Casimir inequalities for a spin-(1, ½, ½) Heisenberg strip with three sites, one square and one pendant spin per cell

Each cell n ∈ ℤ has spins aₙ, bₙ and cₙ of lengths 1, ½ and ½ (ħ = 1), and

H = Σₙ [aₙ·bₙ + aₙ·bₙ₊₁ + bₙ·aₙ₊₁ + bₙ·cₙ].

Bound the ground-state energy per cell, e, in exact rationals by adding angular momenta.

Bounds and percentage ranges are rounded outwards (lower ends down, upper ends up), but a fraction's decimal after ≈ is rounded to the nearest. The gap and percentages come from the printed bounds.

Averaged over n, let x = ⟨aₙ·bₙ⟩, y = ⟨aₙ·bₙ₊₁ + bₙ·aₙ₊₁⟩/2 and z = ⟨bₙ·cₙ⟩, so that e = x + 2y + z. A block here is two groups of spins, with one coupling inside each and one between them. The pairs in a group of total length A add up to [A(A + 1) − Σs(s + 1)]/2, and groups of lengths A ≥ B have a scalar product in [−B(A + 1), AB]. A block's lowest level, averaged over its images under the lattice's symmetries, is a linear inequality on the means, and a linear program combines these.

Single bonds give x ≥ −1, y ≥ −1 and z ≥ −3/4, so e ≥ −1 − 2 − 3/4 = −15/4 = −3.75.

Blocks of three spins:
- b₁·(a₁ + c₁) ≥ −½×(3/2 + 1), so x + z ≥ −5/4 (the last optimum had −7/4).
- b₂·(a₁ + a₃) ≥ −½×(2 + 1), so y ≥ −3/4 (was −1).
Then e = (x + z) + 2y ≥ −5/4 − 3/2 = −11/4 = −2.75. An optimal point is x = −3/4, y = −3/4, z = −1/2.

Blocks of four spins:
- b₂·(a₁ + a₂ + a₃) ≥ −½×(3 + 1), so x + 2y ≥ −2 (was −9/4).
- b₁·(a₁ + c₁ + a₂) ≥ −½×(5/2 + 1), so x + y + z ≥ −7/4 (was −2).
- b₂·(a₁ + c₂ + a₃) ≥ −½×(5/2 + 1), so 2y + z ≥ −7/4 (was −2).
Then e = (1/3)(x + 2y) + (2/3)(x + y + z) + (1/3)(2y + z) ≥ −2/3 − 7/6 − 7/12 = −29/12 ≈ −2.4167. An optimal point is x = −2/3, y = −2/3, z = −5/12.

Blocks of five spins:
- b₂·(a₁ + a₂ + c₂ + a₃) ≥ −½×(7/2 + 1), so x + 2y + z ≥ −9/4 (was −29/12).
Then e = (x + 2y + z) ≥ −9/4 = −2.25. An optimal point is x = −1/2, y = −1/2, z = −3/4. Such blocks of six gain nothing in x, y and z alone.

All two-group blocks of up to six among nine consecutive spins (ordered a₁, b₁, c₁, a₂, …), with 18 unknowns, stay at −9/4.

From above, take products of blocks in which two groups at full length are coupled to their least total spin. The projection theorem gives the moments, and a bond between blocks has their product. Periods of 1, 2 and 3 cells were searched.
- Single spins, repeated every cell: point a₁, c₁ up and b₁ down. Then x = −1/2, y = −1/2 and z = −1/4, so e ≤ −7/4 = −1.75.
- Pairs: nothing lower was found.
- Up to five spins, repeated every two cells: couple a₁ + c₁ + a₂ (spin 5/2) with b₁ + b₂ (spin 1) to total spin 3/2, pointing up, so that, for example, ⟨b₁·c₁⟩ = −7/20, ⟨a₁·b₁⟩ = −7/10, ⟨cᶻ₁⟩ = 21/50, ⟨aᶻ₁⟩ = 21/25 and ⟨bᶻ₁⟩ = −3/10; point c₂ up. Then x = −7/10, y = (−2×7/10 − 2×63/250)/4 = −119/250 and z = (−7/20 − 3/20)/2 = −1/4, so e ≤ −951/500 = −1.902.

Numerically, weighted clusters of 10 spins certify e ≥ −2.234 (0.2 s for the best cluster tried), and a matrix-product state of bond dimension 32 certifies e ≤ −2.199 (0.7 s). The gap between the rational bounds −9/4 and −951/500 is 0.348, about 16% of |e| ≈ 2.199. By the numerical bounds, the rational lower bound's own error is 4 to 15% of that gap.

The matrix-product state has x = −0.634, y = −0.615 and z = −0.335 (uncertified).

With coupling J on the z bonds, e = x + 2y + Jz. The inequalities above give:

J | optimal x, y, z | e ≥
0 to 1 | −1, −1/2, −1/4 | −2 − (1/4)J
1 to 4 | −1/2, −1/2, −3/4 | −3/2 − (3/4)J